The dipole moment μ_z of HBS from density matrices under an energy cap

HBS is linear, in the order H–B–S along z. It has B–H = 1.19 Å and B–S = 1.61 Å. Ĥ is the Coulomb Hamiltonian of 10 electrons (12 more are frozen) in 9 orbitals: 5σ² 6σ² 7σ² 2π⁴ of Hartree–Fock (RHF) in cc-pVDZ, and the 4 virtual combinations closest to the STO-3G space. Its rounded integrals define a finite-basis problem, not the continuum one. Energies are in mEh, with totals counted from E(RHF) = −422.815 Eh. The Fock levels are 5σ −968 (71% on S), 6σ −656 (48% on B), 7σ −517 (71% on S), 2π −400 (75% on S), 3π 206 (76% on B), 8σ 428 (49% on B) and 9σ 838 (51% on B). Percentages are uncertified weights of orbitals on atoms and, below, of vectors in excitations i → a of the RHF determinant (only the largest are listed).

ψ is the lowest of 1436 ¹A₁ states (in C₂v), and A is the dipole moment μ_z, Σqz over all charges q, about the centre of nuclear charge (in D). Operators are projected on these states. Enclose ⟨A⟩ in ψ by semidefinite programs over the 570 elements of the one- and two-electron density matrices, given the electron number N, the spin S and an upper bound U on the energy. Bounds are rounded outwards. Widths are taken from the printed bounds; other table entries, intermediate steps and diagnostics use unrounded values.

The one-electron matrix of A has the rounded eigenvalues −5.15, −2.15 (×2), −0.47, 3.51, 5.24 (×2), 7.32, 11.65, and the frozen electrons add −12.96. Filling the unrounded ones from either end with 5 pairs gives A₋ = −25.8 ≤ A ≤ A₊ = 53. Shell by shell, RHF gives −12.958 (frozen electrons) − 2×0.365 (5σ) + 2×7.966 (6σ) − 2×1.161 (7σ) − 4×0.496 (2π) ≈ −2.06. Every state has ⟨O†O⟩ ≥ 0 for O ~ aa (D), a†a† (Q) and a†a (G), and ⟨O†O + OO†⟩ ≥ 0 for aaa (T1) and a†aa (T2). For O ~ a†a that keep its spin and spatial symmetry, the eigenstate ψ also obeys 12 Brillouin equations ⟨[Ĥ, O]⟩ = 0 (B) and, being the lowest, stability, ⟨[O†, [Ĥ, O]]⟩ ≥ 0 (St). So ⟨A⟩ lies between the extremes of A over all density matrices that pass these tests and have ⟨Ĥ⟩ ≤ U; no gap is needed. With U = −81.55, from full CI, verified dual solutions give these intervals, whose widths are in units of 0.880, the distance from RHF's −2.064 to the uncertified true −1.184:
conditions | largest block | seconds | energy ≥ | ⟨A⟩ | width
D and occupations ≤ 2 | 21 | 0.91 | −4113 | [−25.2, 34.7] | 68
DQ | 21 | 1.1 | −483 | [−7.4, 16.3] | 27
DQG | 33 | 3.0 | −95 | [−3.1, 0.9] | 4.5
DQG + B | 33 | 2.9 | −95 | [−1.7, −0.4] | 1.5
DQG + T1 + T2 | 245 | 100 | −81.99 | [−1.54, −0.82] | 0.82
DQG + T1 + T2 + B | 245 | 100 | −81.99 | [−1.29, −1.06] | 0.26

B removes 68% of the DQG width. It cannot raise the energy bound, since the relaxed set is closed under orbital rotations. T1 and T2 take the distance from that bound to U from 13.45 to 0.44, for which a square-root law predicts a width of 4×√(0.44/13.45) ≈ 0.72; it is 0.72. Keeping occupations between 0 and 2, DQG + B gives [−1.9, −0.3] without D, [−1.8, 0.2] without Q and [−3.2, 15.6] without G.

On states of this N and S, with the squares O†O sorted by O's spin, the DQG certificates read, with rounded multipliers, A + 3.1 ⪰ 0.0737(U − Ĥ) + squares, whose mean in ψ includes 63% from singlet G, 14% from triplet G and 9.4% from singlet Q; and 0.9 − A ⪰ 0.0757(U − Ĥ) + squares, whose mean in ψ includes 68% from singlet G, 11% from triplet G and 11% from singlet Q. DQG's extreme one-electron density matrices (uncertified) differ most in:
element | of A | at the minimum | in ψ | at the maximum
2π–3π | 3.08 | −0.045 | 0.054 | 0.149
7σ–8σ | 2.97 | −0.073 | −0.015 | 0.056
6σ–8σ | 1.26 | −0.064 | −0.003 | 0.031
6σ–9σ | 1.3 | −0.021 | 0.008 | 0.042
The minimum has |⟨[Ĥ, O]⟩| = 160 for the rotation of 2π into 3π, and a violated doublet T2 condition, led by a†(6σ) a(6σ) a(3π). The maximum has |⟨[Ĥ, O]⟩| = 170 for the rotation of 2π into 3π, and a violated doublet T2 condition, led by a†(6σ) a(6σ) a(3π).

Looser caps give these intervals, beside the extremes over genuine states under the same cap:
cap U | all ¹A₁ states (uncertified) | DQG | DQG + B | DQG + B + St
none | – | [−25.8, 53.0] | [−19.6, 52.3] | [−10.5, 25.5]
0 (RHF) | [−6.0, 3.8] | [−6.3, 4.3] | [−2.7, 1.2] | [−2.7, 1.2]
−75.5 (CISD) | [−2.5, 0.1] | [−3.5, 1.3] | [−1.8, −0.2] | [−1.8, −0.2]
−81.55 (full CI) | [−1.222, −1.147] | [−3.1, 0.9] | [−1.7, −0.4] | [−1.7, −0.4]

Under the RHF and CISD caps, DQG + B gives a narrower interval than perfect knowledge of which density matrices belong to states would. With no cap, B and St leave 46% of DQG's interval, and B alone 91%. The RHF value, −2.064, is first excluded by DQG + B, and DQG + T1 + T2 + B proves that correlation in this space raises ⟨A⟩ by 0.77 to 1.01 D. ⟨A⟩ is negative, as DQG + B is the first to prove, so that the S end is the negative one.